Three protons and three neutrons in the 0d5/2 shell with a delta force: bounds on the lowest I = 5, T = 0 level

Three protons and three neutrons occupy one j = 5/2 orbit, a finite basis of 12 states, as in the simplest model of ²²Na on a ¹⁶O core. In MeV,
H = −2 n₀ − 1.63 n₁ − 0.46 n₂ − 0.91 n₃ − 0.19 n₄ − 1.43 n₅,
where n_J counts the pairs of angular momentum J = 0, …, 5 (isospin 1 for even J, 0 for odd). The pair energies are those of an attractive contact force whose spin-triplet strength is 1.5 times its singlet strength, scaled and rounded. Bound E, the lowest of the three levels with total spin I = 5 and isospin T = 0.

Bounds are rounded outwards (lower ones down, upper ones up), and the certificate's collected terms down. Gaps and percentages come from the printed numbers.

⟨H⟩ depends only on the mean n_J ≥ 0, so minimizing it under any conditions that every state obeys bounds E from below. There are 6·5/2 = 15 pairs, so E ≥ 15·(−2) = −30. Written as a sum over pairs, T² fixes Y = n₀ + n₂ + n₄ at T(T + 1)/2 + 3·6·4/8 = 9. Likewise I² fixes X = 2 n₁ + 6 n₂ + 12 n₃ + 20 n₄ + 30 n₅ at I(I + 1) + 6·4·j(j + 1) = 30 + 210 = 240. These sum rules give −21.15, at n₀ = 6, n₄ = 3 and n₅ = 6.

The square of the rank-k multipole operator (k = 2, …, 5) can't be negative. Recoupled into pairs, it is G_k = 6 + 2 Σ R_k(J) n_J ≥ 0, with R_k(J) = −6(−1)^J{5/2 5/2 J; 5/2 5/2 k} (a 6j symbol). The isovector one (k ≥ 1) is G′_k = 18 + 2 (Σ_(J even) − 3 Σ_(J odd)) R_k(J) n_J ≥ 0. The SO(5) quasi-spin Casimir gives n₀ = [(6 − v)(12 − v)/4 + t(t + 1)]/6 at seniority v and reduced isospin t. State counting allows (v, t) = (2, 0), (4, 1) and (6, 0), with n₀ = 5/3, 1 and 0, so n₀ ≤ 5/3.

Of these 10 inequalities the minimum violates five. Each step imposes the violated one that raises the bound most. Only the closest runners-up are named, and bounds come from the unrounded minima.
1. Imposing n₀ ≤ 5/3 gives E ≥ −14.98, at n₀ = 5/3, n₂ = 130/21, n₄ = 8/7 and n₅ = 6. In its place, G′₁ (which was −19) would give −17.72, G₅ (which was −6.1) would give −17.72 and G₃ (which was −7.3) would give −18.25.
2. G′₁ = 18 − (70 n₀ − 186 n₁ + 46 n₂ − 66 n₃ − 10 n₄ + 150 n₅)/35 is −132/7 there. Imposing G′₁ ≥ 0 gives E ≥ −14.48, at n₀ = 5/3, n₁ ≈ 1.473, n₂ ≈ 3.244, n₄ = 229/56 and n₅ ≈ 4.527. In its place, G₅ (which was −1.8) would give −14.76.
Now all 10 hold. For a certificate, subtract the conditions with rounded multipliers, collect terms, and give all 15 pairs the lowest coefficient:
H ≥ H − 1.424 (5/3 − n₀) − 0.02656 G′₁ − 1.281 (Y − 9) − 0.01625 (X − 240)
≥ 12.5775 − 1.8039 n₀ − 1.8037 n₁ − 1.8036 n₂ − 1.1551 n₃ − 1.8036 n₄ − 1.8037 n₅
≥ 12.5775 − 15·1.8039 ≥ −14.49. The unrounded certificate, which isn't printed, proves the stronger −14.48.
Leaving out one group at a time, the linear program falls to −15.20 without seniority and to −14.76 without the G′_k, and can spare the even-rank G_k or the odd-rank G_k.

Trial states in this sector bound E from above. One of greatest G₂, with n_J ≈ 1.42, 0.99, 2.98, 1.23, 4.60, 3.78, gives E ≤ −13.22. The best I = 5, T = 0 vector in 16 determinants (10 ms), with n_J ≈ 1.59, 0.83, 2.77, 1.45, 4.64, 3.72, gives E ≤ −13.32. The best vector's excess of 1.17 MeV over −14.49 comes from the certificate's terms (multiplier times value in the unrounded state), led by 0.6488·1.45 for n₃ (80%), 1.424·0.0759 for (5/3 − n₀) (9%) and 0.02656·3.74 for G′₁ (8%). The other 3% is rounding and smaller terms.

For O of the form a†a†a† (T1) or a†a†a (T2), the three-body terms of O†O + OO† ≥ 0 cancel, which leaves 25 matrix conditions on the n_J, of size ≤ 6. Step 2 violates twelve, above all T2 at rank 3/2 and isospin 3/2. That one implies 42 n₀ + 36 n₁ + 18 n₂ + 135 n₃ + 42 n₄ − 122 n₅ ≥ 0, where step 2 has −199, and this cut alone gives −13.94. With all 25, a minimum (uncertified) has n_J ≈ 1.67, 1.05, 2.70, 1.07, 4.63, 3.87.
conditions | E ≥ | gap | time
sum rules | −21.15 | 392% | <1 ms
linear program | −14.48 | 58% | 1 ms
+ T1 | −13.91 | 30% | 20 ms
+ T2 | −13.70 | 19% | 40 ms
Gaps to the upper bound are shares of the 2.00 MeV of binding below −11.32, the mean energy of all T = 0 states. So −13.70 ≤ E ≤ −13.32 MeV, with the lower bound from the T2 row, whose own certificate isn't printed.

Adding ⟨H⟩ ≤ −13.32 and extremizing each n_J encloses its mean in the true lowest state.
J | linear program | + T1, T2
0 | 0.85 to 1.67 | 1.36 to 1.67
1 | 0.32 to 2.14 | 0.65 to 1.22
2 | 1.72 to 4.41 | 2.37 to 3.05
3 | 0.00 to 1.79 | 0.94 to 1.66
4 | 3.74 to 5.65 | 4.49 to 5.05
5 | 3.27 to 4.53 | 3.54 to 3.88
An average state of this isospin has n₀ = 0.6, so the lowest one has at least 2.2 times as many J = 0 pairs.